Casimir bounds for Mn₁₄ as a pair of 7-rings joined by one bond

All 14 sites are Mn²⁺ (s = 5/2). H = Σ J Sᵢ·Sⱼ over 15 bonds (model values, cm⁻¹):
J = 2 on 1–8
J = 1 on 1–2, 1–7, 2–3, 3–4, 4–5, 5–6, 6–7, 8–9, 8–14, 9–10, 10–11, 11–12, 12–13, 13–14
Bound E₀, the lowest of its 7.8×10¹⁰ energies, by splitting H into solvable pieces.

Bounds are rounded outwards (lower ones down, upper ones up). Gaps, the slack and its shares come from the printed numbers.

If H is a sum of pieces, E₀ is at least the sum of their lowest eigenvalues. S(A) sums the spins on the sites A, so S(A)² = Σ s(s+1) + 2Σ Sᵢ·Sⱼ. Two such spins of sizes a and b, coupled to c (written a ⊗ b → c), have S(A)·S(B) = [c(c+1) − a(a+1) − b(b+1)]/2. Images are under the 8 symmetries generated by (9 14)(10 13)(11 12), (2 7)(3 6)(4 5) and (1 8)(2 9)(3 10)(4 11)(5 12)(6 13)(7 14).

Minimizing each bond, E₀ ≥ −14×(5/2)×(5/2 + 1) − 2×(5/2)×(5/2 + 1) = −140. That would need S₁·S(2,7,8) = −3×8.75 = −26.25, below its minimum −21.25.

A star is a site with some of its neighbours. A linear program shares the couplings among stars:
  S₁·S(2,7,8) ≥ −(5/2)×(15/2 + 1) = −21.25; likewise S₈·S(1,9,14)
  S₃·S(2,4) ≥ −(5/2)×(5 + 1) = −15; likewise S₆·S(5,7), S₁₀·S(9,11) and S₁₃·S(12,14)
  S₄·S₅ ≥ −(5/2)×(5/2 + 1) = −8.75; likewise S₁₁·S₁₂
Pairs in several pieces get their full J: 2×1 = 2 on 1–8 (and pairs equivalent by symmetry). So E₀ ≥ −2×21.25 − 4×15 − 2×8.75 = −120.

S(A)², S(B)² and S(A)·S(B) commute, so mixed pieces are solvable too, bonded or not:
  −(7/100) S(1,2,5)·S(3,4,7) + (7/200) S(1,2,5)² + (3/100) S(3,4,7)² is least at 1/2 ⊗ 1/2 → 1: −(7/100)×(1/4) + (7/200)×(3/4) + (3/100)×(3/4) = 1/32 [4 images]
  (39/50) S₁·S(2,7,8) + (13/100) S(2,7,8)² is least at 5/2 ⊗ 15/2 → 5: (39/50)×(−85/4) + (13/100)×(255/4) = −663/80 [2 images]
  −(3/50) S(1,2)·S(6,7) + (1/100) S(1,2)² + (1/20) S(6,7)² is least at 5 ⊗ 3 → 8: −(3/50)×15 + (1/100)×30 + (1/20)×12 = 0 [4 images]
  −(13/100) S(2,3)·S(4,5) + (11/200) S(2,3)² + (11/200) S(4,5)² is least at 0 ⊗ 0 → 0: −(13/100)×0 + (11/200)×0 + (11/200)×0 = 0 [4 images]
  (13/50) S₂·S(1,3) + (13/200) S(1,3)² is least at 5/2 ⊗ 5 → 5/2: (13/50)×(−15) + (13/200)×30 = −39/20 [4 images]
  (3/5) S₃·S(2,4) + (27/200) S(2,4)² is least at 5/2 ⊗ 5 → 5/2: (3/5)×(−15) + (27/200)×30 = −99/20 [4 images]
  (23/50) S₄·S(3,5) + (1/10) S(3,5)² is least at 5/2 ⊗ 5 → 5/2: (23/50)×(−15) + (1/10)×30 = −39/10 [4 images]
  (11/25) S₁·S₈ ≥ −(11/25)×(5/2)×(5/2 + 1) = −77/20
  −(13/50) S₁·S₉ ≥ −(13/50)×(5/2)×(5/2) = −13/8; likewise S₁·S₁₄, S₂·S₈ and S₇·S₈
  (1/100) S₃·S₄ ≥ −(1/100)×(5/2)×(5/2 + 1) = −7/80; likewise S₅·S₆, S₁₀·S₁₁ and S₁₂·S₁₃
Pairs in several pieces get their full J: 39/50 + 13/50 + 7/100 + 1/50 − 3/50 − 7/100 = 1 on 1–2; 13/100 − 3/50 − 7/100 = 0 on 1–3; 7/100 − 7/100 = 0 on 1–4; 2×39/50 + 11/25 = 2 on 1–8; 13/50 − 13/50 = 0 on 1–9; 3/5 + 13/50 + 11/100 + 1/10 − 7/100 = 1 on 2–3; 27/100 − 2×7/100 − 13/100 = 0 on 2–4; 7/100 + 3/50 − 13/100 = 0 on 2–5; 3/50 − 3/50 = 0 on 2–6; 13/50 − 2×3/50 − 2×7/100 = 0 on 2–7; 3/5 + 23/50 + 3/50 + 1/100 − 13/100 = 1 on 3–4; 1/5 − 7/100 − 13/100 = 0 on 3–5; 2×23/50 + 2×11/100 − 2×7/100 = 1 on 4–5 (and pairs equivalent by symmetry). Subtract the squares' s(s+1) terms, (133/25)×(35/4) = 931/20. So E₀ ≥ 4×1/32 − 2×663/80 − 4×39/20 − 4×99/20 − 4×39/10 − 77/20 − 4×13/8 − 4×7/80 − 931/20 = −1169/10.

Any state's mean energy bounds E₀ from above. A collinear state with 2, 4, 6, 8, 10, 12 down frustrates 1–7, 13–14 and gives −12.5 − 12×6.25 + 2×6.25 = −75. In a coupled state Sᵢ acts as gᵢS(A) (projection theorem), with g = 1 at first. Joining A to B adds the energy K times the product S(A)·S(B), where K = Σ J gᵢgⱼ over the bonds between them:
  Align S(2,4) to 5: g = 1/2.
  Align S(5,7) to 5: g = 1/2.
  Align S(9,11) to 5: g = 1/2.
  Align S(12,14) to 5: g = 1/2.
  S(2,4) with S₃, 5 ⊗ 5/2 → 5/2: product (8.75 − 30 − 8.75)/2 = −15, K = 2×1×(1/2) = 1, energy −15; g scales by (30 − 15)/8.75 = 12/7 and −5/7.
  S(5,7) with S₆, 5 ⊗ 5/2 → 5/2: product (8.75 − 30 − 8.75)/2 = −15, K = 2×1×(1/2) = 1, energy −15; g scales by (30 − 15)/8.75 = 12/7 and −5/7.
  S(2,3,4) with S(5,6,7), 5/2 ⊗ 5/2 → 2: product (6 − 8.75 − 8.75)/2 = −5.75, K = 1×(6/7)×(6/7) = 36/49, energy −207/49; g scales by 1/2 and 1/2.
  S(12,14) with S₁₃, 5 ⊗ 5/2 → 5/2: product (8.75 − 30 − 8.75)/2 = −15, K = 2×1×(1/2) = 1, energy −15; g scales by (30 − 15)/8.75 = 12/7 and −5/7.
  S(2…7) with S₈, 2 ⊗ 5/2 → 9/2: product (24.75 − 6 − 8.75)/2 = 5, K = 0, energy 0; g scales by (6 + 5)/24.75 = 4/9 and 5/9.
  S₁ with S(2…8), 5/2 ⊗ 9/2 → 2: product (6 − 8.75 − 24.75)/2 = −13.75, K = 2×1×(4/21) + 2×(5/9) = 94/63, energy −2585/126; g scales by (8.75 − 13.75)/6 = −5/6 and 11/6.
  S(1…8) with S(12,13,14), 2 ⊗ 5/2 → 5/2: product (8.75 − 6 − 8.75)/2 = −3, K = 1×(6/7)×(55/54) = 55/63, energy −55/21; g scales by (6 − 3)/8.75 = 12/35 and 23/35.
  S(1…8,12,13,14) with S₁₀, 5/2 ⊗ 5/2 → 5: product (30 − 8.75 − 8.75)/2 = 6.25, K = 0, energy 0; g scales by 1/2 and 1/2.
  S(1…8,10,12,13,14) with S(9,11), 5 ⊗ 5 → 0: product (0 − 30 − 30)/2 = −30, K = 1×(11/63)×(1/2) + 2×1×(1/2)×(1/2) + 1×(69/245)×(1/2) = 3211/4410, energy −3211/147.
So E₀ ≤ −3×15 − 207/49 − 2585/126 − 55/21 − 3211/147 < −94.20, with S = 0.

method | certified E₀ | relative gap to −106.50
15 bonds | ≥ −140.00 | 31%
+ 20 stars | ≥ −120.00 | 13%
35 pieces as above | ≥ −116.90 | 9.8%
best mixed pieces found on pairs, ≤ 6 connected sites, stars or bicliques (0.1 s) | ≥ −116.35 | 9.2%
SDP, ⟨O†O⟩ ≥ 0 for O linear in the spins (22 moments, <0.1 s) | ≥ −127.87 | 20%
SDP, O quadratic (704 moments, 0.7 s) | ≥ −107.37 | 0.82%
collinear | ≤ −75.00 | 30%
coupled | ≤ −94.20 | 12%
matrix-product state (80 multiplets kept, S = 0, 2 s) | ≤ −106.50 | 0

Uncertified ⟨Sᵢ·Sⱼ⟩, averaged over images, in the matrix-product state (coupled state in brackets): −5.95 (−2.62) on 1–2, −7.23 (−7.64) on 1–8, −7.12 (−7.50) on 2–3, −6.36 (−7.50) on 3–4, −7.17 (−4.22) on 4–5. The last split's slack, −106.5 + 116.9 = 10.4, divides among its pieces by how far their means in that state (from unrounded correlations) exceed their minima:
piece | mean | minimum | share with images
−0.07 S(1,2,5)·S(3,4,7) + 0.035 S(1,2,5)² + 0.03 S(3,4,7)² | 0.72 | 1/32 | 26%
−0.13 S(2,3)·S(4,5) + 0.055 S(2,3)² + 0.055 S(4,5)² | 0.45 | 0 | 17%
−0.26 S₁·S₉ | −1.30 | −1.625 | 13%
−0.06 S(1,2)·S(6,7) + 0.01 S(1,2)² + 0.05 S(6,7)² | 0.24 | 0 | 9%
0.6 S₃·S(2,4) + 0.135 S(2,4)² | −4.71 | −4.95 | 9%
0.46 S₄·S(3,5) + 0.1 S(3,5)² | −3.70 | −3.9 | 8%
0.26 S₂·S(1,3) + 0.065 S(1,3)² | −1.78 | −1.95 | 7%
0.44 S₁·S₈ | −3.18 | −3.85 | 6%
0.78 S₁·S(2,7,8) + 0.13 S(2,7,8)² | −8.08 | −8.2875 | 4%
0.01 S₃·S₄ | −0.064 | −0.0875 | 1%